Moment bounds for a ligand-centred triangle of ions of spin 1, 1/2 and 1/2, with an extra electron

The cluster has six orbitals and nine electrons, with model parameters in eV:
- ion A: orbitals d₁ and d₂ at ε = −12; U = 8, J = 1
- ions B and C: orbital d₁ at ε = −6; U = 8
- ligand L: orbitals x and y at ε = −6; U = 3, J = 0.6
Each atom has Σ εᵢnᵢ + U Σ nᵢ↑nᵢ↓, plus Kanamori's (U − 5J/2)nᵢnⱼ − 2J Sᵢ·Sⱼ + J(c†ᵢ↑c†ᵢ↓cⱼ↓cⱼ↑ + h.c.) for each pair of its orbitals. The hopping −t Σσ (c†ᵢσ cⱼσ + h.c.) has t = 0.6 for A(d₁)–L(x); t = −0.3 for B(d₁)–L(x) and C(d₁)–L(x); t = 0.52 for B(d₁)–L(y); t = −0.52 for C(d₁)–L(y).

E(S) is this finite model's lowest energy with total spin S, measured from −41 eV, the rounded minimum without hopping. Do high-degree operators on single atoms or bilinears between atoms give the better lower bound?

Bounds are rounded outwards (lower ones down, upper ones up). Gaps and percentages come from the printed numbers, and those marked ≤ are rounded up.

Writing n(s) for n electrons with spin s, the interacting atoms have these lowest energies at and near their fillings:
- A: 1(1/2) at −12; 2(0) at −17; 2(1) at −19; 3(1/2) at −17
- B and C: 0(0) at 0; 1(1/2) at −6; 2(0) at −4
- L: 2(0) at −9.6; 2(1) at −10.8; 3(1/2) at −12; 4(0) at −12

Without hopping, a lowest state has 2(1) on A, 1(1/2) on B, 2(0) on C and 4(0) on L, at −19 − 6 − 4 − 12. With it, numerical eigenvectors give E(1/2) ≤ −0.42765 and E(3/2) ≤ −0.47342. For certified lower bounds we minimize ⟨H⟩ over symmetric moments that make ⟨X†Y⟩ positive semidefinite for X and Y in one list for the whole cluster, in a state annihilated by Σnᵢ − 9, by the total Sᶻ − S and S⁺, and by operators that lead to an impossible sector. The list always has 1, c, c† and the bilinears within each atom.

One route adds the bilinears between atoms, which gives the D, Q and G conditions. The other makes each interacting atom's density matrix positive, and adds the spin-½ parts of its cubic operators c†cc and quintic ones c†c†ccc, with adjoints, in which just one orbital, a hopping one, appears an odd number of times. For example, with A's orbitals numbered in order, the commutator of c₁↑ with that atom's energy is −12c₁↑ + 8n₁↓c₁↑ + 5n₂↑c₁↑ + 6n₂↓c₁↑ − S⁻₂c₁↓ + c†₁↓c₂↓c₂↑. Spin dressing adds Sᶻc↑ + S⁻c↓, with an ion's spin and another atom's hopping electron.

constraints | moments for each S | seconds | E(1/2) ≥ | E(3/2) ≥ | gap/|E(3/2)|
atomic density matrices | 176, 176 | 0.2 | −0.724 | −0.4823 | 1.9%
those + cubic | 386, 386 | 1.2 | −0.582 | −0.4776 | 0.88%
those + cubic + quintic | 706, 706 | 3.1 | −0.540 | −0.4776 | 0.88%
DQG | 578, 578 | 1.6 | −0.948 | −0.47343 | ≤0.01%
DQG + atomic density matrices | 590, 590 | 5.0 | −0.4747 | −0.47343 | ≤0.01%
both routes | 1024, 1024 | 14 | −0.4455 | −0.47343 | ≤0.01%
both + spin dressing | 1575, 1575 | 39 | −0.4358 | −0.47343 | ≤0.01%

For the quartet, which hopping takes down to −0.473 eV, DQG ends within 0.01 meV, while the atomic route leaves 4.18 meV. The trial states put the doublet 45.77 meV above the quartet, and the table proves at least 37.62 meV. These are some uncertified optimal moments for S = 3/2, each rounded on its own, where a hop is Σσ (c†c + h.c.).

mean of | first row | with cubic | DQG | last row | trial state, symmetrized
electrons in A(d₁) | 1.286 | 1.395 | 1.394 | 1.394 | 1.394
electrons in A(d₂) | 1.335 | 1.000 | 1.000 | 1.000 | 1.000
electrons in B(d₁) | 1.286 | 1.395 | 1.394 | 1.394 | 1.394
electrons in C(d₁) | 1.286 | 1.395 | 1.394 | 1.394 | 1.394
electrons in L(x) | 1.903 | 1.907 | 1.909 | 1.909 | 1.909
electrons in L(y) | 1.903 | 1.907 | 1.909 | 1.909 | 1.909
spin squared on A | 1.223 | 1.506 | 1.507 | 1.507 | 1.507
spin squared on B | 0.535 | 0.454 | 0.454 | 0.454 | 0.454
spin squared on C | 0.535 | 0.454 | 0.454 | 0.454 | 0.454
hop A(d₁)–L(x) | 0.483 | 0.471 | 0.469 | 0.469 | 0.469
hop B(d₁)–L(x) | −0.242 | −0.236 | −0.235 | −0.235 | −0.235
hop B(d₁)–L(y) | 0.419 | 0.408 | 0.406 | 0.406 | 0.406
hop C(d₁)–L(x) | −0.242 | −0.236 | −0.235 | −0.235 | −0.235
spin product of A and B | 0.225 | 0.219 | 0.220 | 0.220 | 0.220

Scaling every hopping changes the comparison as follows.

S | factor | E(S) ≤ | with cubic | gap | DQG | gap
1/2 | 0.25 | −0.0299 | −0.0391 | 31% | −0.646 | 2061%
1/2 | 0.5 | −0.1165 | −0.1544 | 33% | −0.708 | 508%
1/2 | 2 | −1.3863 | −1.863 | 34% | −1.775 | 28%
1/2 | 4 | −4.4321 | −4.975 | 12% | −4.4402 | 0.18%
3/2 | 0.25 | −0.033431 | −0.033493 | 0.19% | −0.033433 | ≤0.01%
3/2 | 0.5 | −0.12995 | −0.13070 | 0.58% | −0.12996 | ≤0.01%
3/2 | 2 | −1.50911 | −1.5123 | 0.21% | −1.50912 | ≤0.01%
3/2 | 4 | −4.08978 | −4.09071 | 0.023% | −4.08979 | ≤0.01%